Weighted clusters for the spin-1/2 Heisenberg model on a modulated pyrochlore lattice, J = (0.3, 0.6, 0.5, 1)

Spins 1/2 sit on an infinite pyrochlore lattice with a periodic pattern of couplings. Its 3D cell has four sites (A1, A2, B, C), and B(0,0,1) is B shifted by (0,0,1) cells. Each cell's twelve bonds form four symmetry classes:
class 1, J₁ = 0.3: A1–B, A1–B(0,0,1), A2–B, A2–B(1,0,1) (making sheets)
class 2, J₂ = 0.6: A1–A2, A1–A2(−1,0,0) (making chains)
class 3, J₃ = 0.5: A1–C, A1–C(0,−1,1), A2–C, A2–C(1,−1,1) (making sheets)
class 4, J₄ = 1: B–C, B–C(0,−1,0) (making chains)
H = Σ J Sᵢ·Sⱼ counts each bond once, with ħ = 1. Bound the ground-state energy per site, e.

Bounds are rounded outwards (lower ones down, upper ones up), and a tiny safety margin can shift even round values. Gaps and percentages come from the printed numbers.

Let c₁, c₂, c₃, c₄ be the means of ⟨S·S⟩ over each class. Then e = 0.3 c₁ + 0.3 c₂ + 0.5 c₃ + 0.5 c₄. Adding angular momenta shows 2c₂ ≥ −1 on a two-arm star (A1, A2, A2(−1,0,0)), 2c₄ ≥ −1 on a two-arm star (B, C, C(0,−1,0)), c₁ + c₃ + c₄ ≥ −3/4 on a triangle (A2, B, C) and c₂ + 2c₃ ≥ −3/4 on a triangle (A1, A2, C). Multiplying by 0.1, 0.1, 0.3 and 0.1 and summing gives e ≥ −0.5000.

Any state bounds e from above. These repeat a unit along the given cell vectors, perhaps with commuting or disjoint gates on top, so that interval arithmetic can evaluate them on the infinite lattice.
optimized unit | repeated by | e ≤
four unentangled spins | (1,0,0) (0,1,0) (0,0,1) | −0.2041
four spins with 12 commuting gates exp(−iθSᶻSᶻ), one a bond, in local axes | (1,0,0) (0,1,0) (0,0,1) | −0.3281
one 16-site cluster | (1,0,0) (1,−2,2) (0,1,1) | −0.3237
one 16-site cluster joined by four 4-site gates | (1,0,0) (1,−2,2) (0,1,1) | −0.3488

For Anderson's cluster bound, spread one cell's total couplings, 1.2 for c₁, 1.2 for c₂, 2 for c₃ and 2 for c₄, over the matching terms in a cluster, to make an operator W. Averaged over its symmetry copies, ⟨W⟩ = 4e in the ground state, so e ≥ λ/4 for its lowest eigenvalue λ. The weights can be tuned, and other terms added with weights that cancel over equivalent places, since neither changes that average. These are six of 48 clusters tried with tuned weights, each the best trade-off of bound and simplicity in its size range, except V, picked as a weaker contrast:
I, a tetrahedron with two of its twelve neighbours: A1, A2, B, C, B(0,1,0), C(0,−1,0)
II, B with its six neighbours and one further site: B, A1(0,0,−1), A2(−1,0,−1), C(0,−1,0), A1, A2, C, A1(−1,0,−1)
III, A1 with its six neighbours and four further sites: A1, A2, A2(−1,0,0), B, B(0,0,1), C, C(0,−1,1), A2(0,−1,1), A2(−1,1,−1), B(0,1,0), B(0,−1,1)
IV, a tetrahedron with nine of its twelve neighbours: A1, A2, B, C, B(0,1,0), A1(1,0,0), A2(−1,0,0), B(0,0,1), B(1,0,1), C(0,−1,1), C(1,−1,1), A1(0,1,−1), A2(−1,1,−1)
V, C with its six neighbours and six further sites: C, B, B(0,1,0), C(0,1,0), C(0,−1,0), A1, A2, A1(0,1,−1), A2(−1,1,−1), A1(0,1,0), A1(0,0,−1), A2(0,1,0), A2(−1,0,−1)
VI, a hexagon with ten of its twelve neighbours: A1, C, A2(−1,1,−1), A1(−1,1,−1), C(−1,0,0), A2(−1,0,0), B(0,0,1), B(−1,1,−1), B, B(−1,0,0), B(0,1,0), B(−1,1,0), A2, A1(−1,0,0), A1(0,1,−1), A2(−2,1,−1)

The table has certified lower bounds on e, with the number of free weights in brackets. The gap is from a row's best bound to the best trial state's energy, relative to that energy's magnitude, 0.3488.
cluster | sites | bonds by class | equal weights | tuned weights | added pair terms | added four-site terms | gap | seconds
I | 6 | 2+1+2+3 | −0.4944 | −0.4751 (2) | none free | none free | 36% | <0.1
II | 8 | 4+3+4+2 | −0.4596 | −0.4256 (9) | −0.4242 (14) | −0.4237 (86) | 21% | 0.3
III | 11 | 6+2+6+4 | −0.4237 | −0.4087 (5) | −0.4085 (7) | −0.4072 (22) | 17% | 0.7
IV | 13 | 8+4+8+4 | −0.4926 | −0.4056 (10) | −0.4055 (14) | not run | 16% | 2
V | 13 | 8+4+8+4 | −0.4660 | −0.4586 (4) | −0.4586 (5) | not run | 31% | 0.4
VI | 16 | 12+6+8+4 | −0.4192 | −0.4057 (4) | −0.4057 (7) | not run | 16% | 19
On IV, tuned weights close 61% of the gap from −0.4926 and added pair terms 0.070%. The 11 sites of III beat the 13 of V by 0.0514.

Number the sites of IV from 1 to 13. Each row's terms share its weight evenly.
for | terms | equal weight | mean in a ground state of that W | tuned weight
c₁ | 1–3, 2–3 | 0.3 | −0.010 | 0.617
c₁ | 1–8, 2–9 | 0.3 | −0.002 | 0.155
c₁ | 5–12, 5–13 | 0.3 | 0.000 | 0.342
c₁ | 6–9, 7–8 | 0.3 | 0.009 | 0.086
c₂ | 1–2 | 0.3 | −0.231 | 0.601
c₂ | 1–7, 2–6 | 0.6 | −0.683 | 0.57
c₂ | 12–13 | 0.3 | −0.750 | 0.029
c₃ | 1–4, 2–4 | 0.5 | −0.039 | 1
c₃ | 1–10, 2–11 | 0.5 | 0.002 | 0.2
c₃ | 4–12, 4–13 | 0.5 | 0.000 | 0.687
c₃ | 6–11, 7–10 | 0.5 | −0.010 | 0.113
c₄ | 3–4 | 0.5 | −0.468 | 1.001
c₄ | 4–5 | 0.5 | −0.517 | 0.986
c₄ | 8–10, 9–11 | 1 | −0.750 | 0.013
Equal weights let c₂ be −0.750 on 12–13 but −0.231 on the equivalent 1–2. Tuning gives these two terms the weights 0.029 and 0.60, and both means become −0.492 in a mixture of the tuned W's lowest states. For total Sᶻ = 1/2, 3/2, 5/2, 7/2, 9/2, W's lowest levels are −1.6220, −1.6219, −1.6194, −1.6122, −1.4482, and no other sector goes below the least of them. With these rounded weights, interval Cholesky factorization proves W ≥ −1.6221, so e ≥ −0.4056.

The best lower bound is the table's entry for IV with added pair terms, whose certificate isn't printed. So −0.4055 ≤ e ≤ −0.3488, which is 0.1447 to 0.2014 below the unentangled state's −0.2041. Diagonalizing 20 sites with periods (2,0,1) (1,−1,2) (0,1,1) gives an uncertified −0.3679.
uncertified mean | optimum of cluster IV | best trial state | difference × coefficient in e
c₁ | −0.0080 | 0.0069 | 0.0045
c₂ | −0.4918 | −0.4141 | 0.0233
c₃ | −0.0205 | −0.0269 | −0.0032
c₄ | −0.4906 | −0.4265 | 0.0321
The last column adds up to 0.0567, which is cluster IV's gap.

Retuning cluster IV, without added terms, at other values of J₁ gives these bounds, beside its uncertified means:
J₁ | e ≥ | c₁ | c₂ | c₃ | c₄
−0.3 | −0.4274 | 0.07 | −0.44 | −0.07 | −0.48
−0.1 | −0.4158 | 0.05 | −0.47 | −0.06 | −0.49
0.1 | −0.4078 | 0.03 | −0.49 | −0.04 | −0.49
0.5 | −0.4126 | −0.07 | −0.46 | −0.002 | −0.48
0.7 | −0.4351 | −0.17 | −0.32 | 0.01 | −0.46
1.1 | −0.5232 | −0.29 | −0.09 | −0.04 | −0.32
Used as a trial state at another J₁, the original ground state has energy e + (c₁)(J₁ − 0.3), which can't be below that row's bound. Since e ≤ −0.3488, J₁ = 0.7 gives c₁ ≥ (−0.4351 + 0.3488)/0.4 ≥ −0.216 and J₁ = −0.3 gives c₁ ≤ (−0.4274 + 0.3488)/(−0.6) ≤ 0.131.